B–H stretches of methylamine borane with 2 quanta

In methylamine borane (SMILES [BH3-][NH2+]C), take 3 B–H bonds that share their B atom, namely those of the BH₃ group, and no other motion. With Δrᵢ a bond's extension and Morse parameters a = 1.67 Å⁻¹, let xᵢ = aᵢΔrᵢ ∈ ℝ, pᵢ = −i∂/∂xᵢ and yᵢ = 1 − exp(−xᵢ). Masses, angles and B3LYP/def2-SVP force constants, rounded, give in cm⁻¹

H = 50.9(p₁² + p₂² + p₃²) − 3.37(p₁p₂ + p₁p₃ + p₂p₃) + 30000(y₁² + y₂² + y₃²) + 790(y₁y₂ + y₁y₃) + 810y₂y₃.

With eigenvalues E₀ ≤ E₁ ≤ … counted by multiplicity, enclose the cluster E₄ to E₉, in which the bonds share 2 quanta. All claims are about this model, not about experiment.

Bounds, including derived ones and the highest Ritz value, are rounded outwards (lower ones down, upper ones up), and the fraction paid for each cross term is rounded up. Percentages come from the printed numbers.

Uncoupled, the Morse levels are 2471.437(v + ½) − 50.9(v + ½)². In products of those states the cluster's diagonal energies are 8310.1 for |200⟩; 8413.3 for |110⟩, |101⟩; 8310.2 for |020⟩, |002⟩; 8413.4 for |011⟩. Moving one quantum gives elements such as ⟨200|H|110⟩ = −31.6, ⟨110|H|101⟩ = −22.7, ⟨110|H|011⟩ = −23.1 and ⟨020|H|011⟩ = −31.1; for harmonic bonds 1 and 2 with a single quantum it would be −1.685·24.28 + 395/24.28 = −24.6, where 24.28 is √(30000/50.9). The eigenvalues of this block are the usual local-mode estimate, and are not bounds.

To count levels, pay for each cross term out of its two squares (2|ab| ≤ a² + b²). That leaves 0.932 of the pᵢ² terms and 0.972 of the yᵢ² terms, so H is at least a sum of Morse oscillators with levels 2352.289(v + ½) − 47.4388(v + ½)². It gives E₄ ≥ 7912.7, which is 349 too low. But it has just 10 states with at most 2 quanta, and the lowest of the others, |003⟩, proves E₁₀ ≥ 9980.4.

That is 1536 above the highest Ritz value in those 10 products, 8443.98, so Temple's inequality, with that Ritz vector's variance, gives E₉ ≥ 8433.18. For the other levels it would divide by spacings inside the cluster. Lehmann's method needs only the outer gap: if (H − λ)(H − 9980.4) is negative on a j-dimensional space, then E_(10−j) > λ. The table gives the distance between Lehmann's and Ritz's bounds before rounding, for three levels and for the widest in the cluster, which is also given relative to the cluster's spread of 179.

quanta in the basis | functions | E₀ | E₄ | E₉ | widest | widest/spread | time
≤ 2 | 10 | 0.13 | 20 | 11 | 20 | 11% | 50 ms
≤ 4 | 35 | 0.0012 | 2.9 | 1.3 | 2.9 | 1.6% | 80 ms
≤ 6 | 84 | 2.2×10⁻⁵ | 0.031 | 0.025 | 0.031 | 0.017% | 100 ms
≤ 8 | 165 | 8.8×10⁻⁷ | 0.00094 | 0.00066 | 0.00094 | 0.00053% | 500 ms

The best enclosures are 3668.00723 ≤ E₀ ≤ 3668.00724 and the following. The last column is the Ritz state's weight on products with all quanta in one bond, uncertified.

level | enclosure | block's eigenvalue | which is | weight
E₄ | [8261.62784, 8261.62878] | 8268.34 | too high | 0.70
E₅ | [8298.61595, 8298.61683] | 8303.57 | too high | 0.94
E₆ | [8298.82059, 8298.82147] | 8303.76 | too high | 0.94
E₇ | [8403.44718, 8403.44811] | 8407.29 | too high | 0.30
E₈ | [8440.06277, 8440.06345] | 8443.58 | too high | 0.06
E₉ | [8440.42616, 8440.42683] | 8443.95 | too high | 0.05

The same calculation encloses the lower clusters. The lowest 3 levels of a cluster span [71.272, 71.273] with 1 quantum and [37.191, 37.194] with 2. So for these B–H bonds the span provably shrinks from 1 to 2 quanta.

Gaps and ratios use the printed bounds unless stated. Intermediate decimals and uncertified values are each rounded from full precision.